Lower bounds from spin-reflection positivity for a 12-site piece of the triangular lattice in the attractive Hubbard model

The sites, with one orbital each, lie on a triangular grid:

 1   2   3
   4   5   6
 7   8   9  10
  11  12

The 23 nearest-neighbour bonds are 1–2–3, 4–5–6, 7–8–9–10, 11–12, 1–4, 2–4, 2–5, 3–5, 3–6, 4–7, 4–8, 5–8, 5–9, 6–9, 6–10, 7–11, 8–11, 8–12 and 9–12. The Hamiltonian is H = −t Σ hᵢⱼ + U Σ nᵢ↑nᵢ↓, where hᵢⱼ = Σσ (c†ᵢσ cⱼσ + h.c.) hops along a bond. Here t = −1 and U = −1, so energies are in units of |t|.

E(N) is the lowest energy of this finite lattice model with N electrons. We certify E(10) and its even neighbours.

Bounds are rounded outwards (lower ones down, upper ones up), unless marked ≈. Differences and percentages come from the printed numbers.

Every multiplet of 10 electrons has a state with five of each spin. Its amplitudes form a 792×792 matrix W, indexed by the up and down occupations a and b. H acts as L(W) = TW + WT + D∘W, where T is the one-body operator for five spinless fermions, ∘ multiplies entries and D(a, b) = −a·b. So D is minus a Gram matrix.

Replacing a Hermitian W by |W| can't raise that term and changes no other, so some lowest state has W₀ ⪰ 0 (Lieb). If W ≻ 0 and L(W) ⪰ eW, then E(10) tr(W₀W) = tr(W₀L(W)) ≥ e tr(W₀W). This matrix form of Barta's bound needs only 792×792 factorizations for 627,264 amplitudes. The one-electron levels are −2.266, −2.088, −1.585, −1.481, −1.270, −1, 0.020, 0.311, 0.509, 2.170, 2.388 and 4.291. W = 1 has L(W) = 2T − 5, so the lowest five give e ≈ 2×(−8.690) − 5 = −22.380. The best determinant found gives −19.70991 and a converged Lanczos vector −19.84983. Errors below are measured from the latter, as shares of the correlation energy between the two, 0.13992.

The matrix exp(−βT) is a number-projected BCS state, and multiplying its entries by exp(−gD), a Gutzwiller factor, keeps it positive. With tr W² = 1 and δ = 10⁻⁷ added to the diagonal, the largest e and the Rayleigh quotient bracket E(10) (a dash is below −100):

β | g = 0 | g = 0.05 | g = 0.1 | g = 0.2 | g = 0.3
0.3 | [−20.85, −14.9] | [−20.9, −14.6] | [−21.0, −14.3] | [−21.1, −13.8] | [−21.1, −13.2]
0.5 | [−20.44, −17.2] | [−20.48, −17.0] | [−20.52, −16.8] | [−20.61, −16.4] | [−20.70, −15.9]
0.7 | [−41, −18.3] | [−20.26, −18.2] | [−20.29, −18.1] | [−20.37, −17.8] | [−20.47, −17.3]
1.5 | [–, −19.44] | [−44, −19.48] | [−23.0, −19.49] | [−20.05, −19.41] | [−20.12, −19.22]
3 | [–, −19.60] | [−55, −19.67] | [−42, −19.70] | [−37, −19.70] | [−34, −19.59]
10 | [–, −19.67] | [–, −19.74] | [–, −19.788] | [–, −19.798] | [–, −19.70]

The best lower bound here, at β = 1.5 and g = 0.2, errs by 143%, and the best upper bound, at β = 10 and g = 0.2, by 37%. The latter state's own lower bound is worse than that of W = 1. Lanczos vectors grown from W = 1 needn't be positive, so δ is tuned for their lower bounds.

steps | least eigenvalue of W | δ | E(10) ≥ | error | E(10) ≤ | error
4 | −0.04 | 0.1 | −21.18 | 951% | −16.424 | >1000%
8 | −0.01 | 0.03 | −20.13 | 200% | −19.285 | 404%
12 | −0.01 | 0.1 | −20.15 | 215% | −19.672 | 127%
16 | −0.02 | 0.3 | −21.28 | >1000% | −19.806 | 31%
24 | −0.001 | 0.01 | −20.65 | 572% | −19.84890 | 0.66%
32 | −5×10⁻⁵ | 0.001 | −19.948 | 70% | −19.84982 | 0.0071%

After 98 Lanczos steps, W's eigenvalues begin 0.980, 0.112, 0.082, 0.064 and 0.063, and seven of the 792 are below 10⁻⁷. With δ = 10⁻⁷ it proves −19.84985 ≤ E(10) ≤ −19.84983, in 3.2 s. Other sectors go the same way.

N | size of W | free electrons | E(N) ≥ | E(N) ≤ | E(N) − E(N − 2)
4 | 66 | −8.708 | −9.2674 | −9.2673 | –
6 | 220 | −11.878 | −13.0050 | −13.0049 | [−3.7377, −3.7375]
8 | 495 | −14.840 | −16.6148 | −16.6147 | [−3.6099, −3.6097]
10 | 792 | −17.380 | −19.8499 | −19.8498 | [−3.2352, −3.2350]
12 | 924 | −19.380 | −22.6066 | −22.6065 | [−2.7568, −2.7566]
14 | 792 | −19.340 | −23.6726 | −23.6725 | [−1.0661, −1.0659]

So at N = 10 the next pair costs 0.4782 to 0.4786 more than the last, against 0.540 for free electrons.